Barta's bound for the Heisenberg model on an 8-site fragment of the body-centred cubic lattice

For 8 spins 1/2, H = Σ Sᵢ·Sⱼ over 10 bonds: 1–3, 1–4, 2–3, 2–4, 3–5, 3–6, 4–6, 5–7, 6–7, 6–8. Bound the lowest energy E with total Sᶻ = 0, and the step from E to the lowest energy with Sᶻ = 1.

Bounds are rounded outwards (lower ones down, upper ones up) unless marked “about”. Errors and the step's range come from the printed bounds.

Rotating the sublattice {1,2,5,6} by π about z (Marshall) makes every exchange element −1/2, so E ≥ min Hψ/ψ for any ψ > 0 on the 70 configurations with 4 spins down. By Lieb–Mattis the ground state has spin (4 − 4)/2 = 0, so E is its energy. If a counts antiparallel bonds, ψ = 1 has Hψ/ψ = 2.5 − a. As a is at most 10 and averages 10×2×4×4/(8×7) = 40/7, −7.5 ≤ E ≤ −3.214.

Take ψ = tᵃ with t = 1.32. Exchanging an antiparallel bond's spins adds −½t^(the change in a) to the diagonal energy. The worst configuration at each a:
a | configurations | down spins of the worst | Hψ/ψ
10 | 2 | {1,2,5,6} | −2.5 − ½(t⁻² + 3t⁻³ + 4t⁻⁴ + t⁻⁵ + t⁻⁶) ≥ −4.318
8 | 2 | {1,2,6,7} | −1.5 − ½(t² + t⁻¹ + 3t⁻² + 3t⁻³) ≥ −4.264
7 | 14 | {3,4,5,6} | −1 − ½(t + 4 + 2t⁻¹) ≥ −4.418
6 | 18 | {1,3,6,7} | −0.5 − ½(t² + 3t + 2) ≥ −4.352
5 | 24 | {1,4,6,7} | −½(t³ + 3t² + t) ≥ −4.424
4 | 8 | {1,2,3,5} | 0.5 − ½(t⁶ + t² + 2t) ≥ −4.337
3 | 2 | {1,2,3,4} | 1 − ½(t³ + 2t²) ≥ −1.893
So E ≥ −4.424. Raising t worsens the row a = 5, and lowering it a = 7. Numerically, those values of a hold 10% and 26% of the true state's weight.

For comparison, H is the sum of the stars of 2 and 4 bonds around {1,2,5,6}, with the minima −(2 + 2)/4 and −(4 + 2)/4, so E ≥ −3×1 − 1.5 = −4.5.

The eigenvector certifies −4.06483 ≤ E ≤ −4.06482. Barta's and Rayleigh's bounds, each optimized, with parameters counted after symmetry and errors relative to that upper end:
  tᵃ (1 parameter): −4.418 (8.7%) and −3.931 (3.3%)
  a factor per bond (8 parameters): −4.277 (5.2%) and −4.026 (0.96%)
  + pairs at distance 2 (15 parameters): −4.140 (1.8%) and −4.0608 (0.099%)
  + all pairs (15 parameters): −4.140 (1.8%) and −4.0608 (0.099%)
Rayleigh's best t is about 1.405, and at its unrounded value Barta's bound is about −5.7.

With 3 spins down, such functions give [−3.714, −3.6384]. So by them alone the singlet–triplet gap lies between −3.714 + 4.0608 = 0.3468 and −3.6384 + 4.14 = 0.5016. That sector's eigenvector certifies [−3.64414, −3.64413], and the two eigenvectors narrow the difference to [0.42068, 0.4207].